A particle in a heptomino

· · · · A
B C D E F
G · · · ·

A to G are unit squares. Bound the lowest eigenvalue λ of the continuum −∇² in the lettered region, with ψ = 0 on its walls. Is the five-point finite-difference eigenvalue a bound here?

Bounds are rounded outwards (lower ones down, upper ones up). Gaps and percentages come from the printed bounds.

Enlarging the region lowers λ, so the enclosing 5×3 box gives λ ≥ π²(1/25 + 1/9) ≥ 1.491. Rounding it into a disc of the same area 7 also lowers it (Faber–Krahn), so λ ≥ 2.4048²π/7 ≥ 2.595. Along a wall-to-wall chord of length ℓ, the kinetic energy is at least π²/ℓ² per unit probability. Summed over the axis-parallel chords through a point, 1/ℓ² is 1/25 + 1/4 = 29/100 in B and F; 1/25 + 1 = 26/25 in C, D and E; 1/4 + 1 = 5/4 in A and G. So λ ≥ 29π²/100 ≥ 2.862.

The inscribed 5×1 rectangle BCDEF gives λ ≤ 26π²/25 ≤ 10.27. A better trial state mixes the normalized ground states of three rectangles, each extended by zero: u₁ on BCDEF (5×1, level 10.27), u₂ on AF (1×2, level 12.34) and u₃ on BG (1×2, level 12.34). Where they overlap, (∫uᵢuⱼ, ∫∇uᵢ·∇uⱼ) is (0.104, 0.300) for u₁u₂ and u₁u₃. These are rounded to the safe side, and ψ = 10u₁ + 3u₂ + 3u₃ has ∫ψ² ≥ 130.48 and ∫|∇ψ|² ≤ 1285.12, so λ ≤ 9.850.

Hersch's method gives each shared edge its own number p, and adds p∫ψ² over that edge to the energy on one side and −p∫ψ² on the other, which changes nothing in total. Each square then separates into intervals with these Robin coefficients at their ends (∞ at walls), and λ is at least the lowest square's level. The table gives each interval's two coefficients and its ground state, with rounded constants and coordinates measured within the square, and adds up the exact levels, each rounded down.

square | x ends: ground state | y ends: ground state | level ≥
A | (∞, ∞): sin(πx) | (−1.3, ∞): sinh(0.978(1−y)) | 9.86 − 0.96 = 8.90
B | (∞, 1): sin(2.03x) | (1.3, ∞): sin(2.12(1−y)) | 4.11 + 4.49 = 8.60
C | (−1, 0.5): cosh(1.09(1−x) + 0.50) | (∞, ∞): sin(πy) | −1.19 + 9.86 = 8.67
D | (−0.5, −0.5): cosh(1.04x − 0.52) | (∞, ∞): sin(πy) | −1.09 + 9.86 = 8.77
E | (0.5, −1): cosh(1.09x + 0.50) | (∞, ∞): sin(πy) | −1.19 + 9.86 = 8.67
F | (1, ∞): sin(2.03(1−x)) | (∞, 1.3): sin(2.12y) | 4.11 + 4.49 = 8.60
G | (∞, ∞): sin(πx) | (∞, −1.3): sinh(0.978y) | 9.86 − 0.96 = 8.90

Hence λ ≥ 8.60, set by B and F. Subdividing tightens this. Each row below uses the optimal p on its grid for the lower bound, and Rayleigh–Ritz with piecewise biquadratic functions for the upper one. Graded parts grow as 1:3:5:… from both ends.

parts per side | numbers p | functions | lower | upper | gap/upper | time
1 | 6 | 13 | 8.69 | 9.52 | 8.7% | 7 ms
2 equal | 40 | 81 | 8.87 | 9.38 | 5.4% | 10 ms
4 equal | 192 | 385 | 9.08 | 9.31 | 2.5% | 30 ms
8 equal | 832 | 1665 | 9.190 | 9.288 | 1.1% | 80 ms
8 graded | 832 | 1665 | 9.232 | 9.281 | 0.53% | 80 ms
16 graded | 3456 | 6913 | 9.264 | 9.279 | 0.16% | 0.4 s

The certificate's 8.60 closes 89% of the gap between the chords' 2.862 and the upper bound 9.279.

On a box, the five-point Laplacian always underestimates λ. On this region it gives, in floating point:

spacing | inner points | eigenvalue | verdict
1/2 | 13 | 8.201 | too low
1/3 | 40 | 8.932 | too low
1/4 | 81 | 9.144 | too low
1/6 | 205 | 9.261 | too low
1/8 | 385 | 9.289 | too high
1/12 | 913 | 9.298 | too high
1/16 | 1665 | 9.297 | too high
1/24 | 3841 | 9.292 | too high

It errs on both sides, so it is no bound of either kind.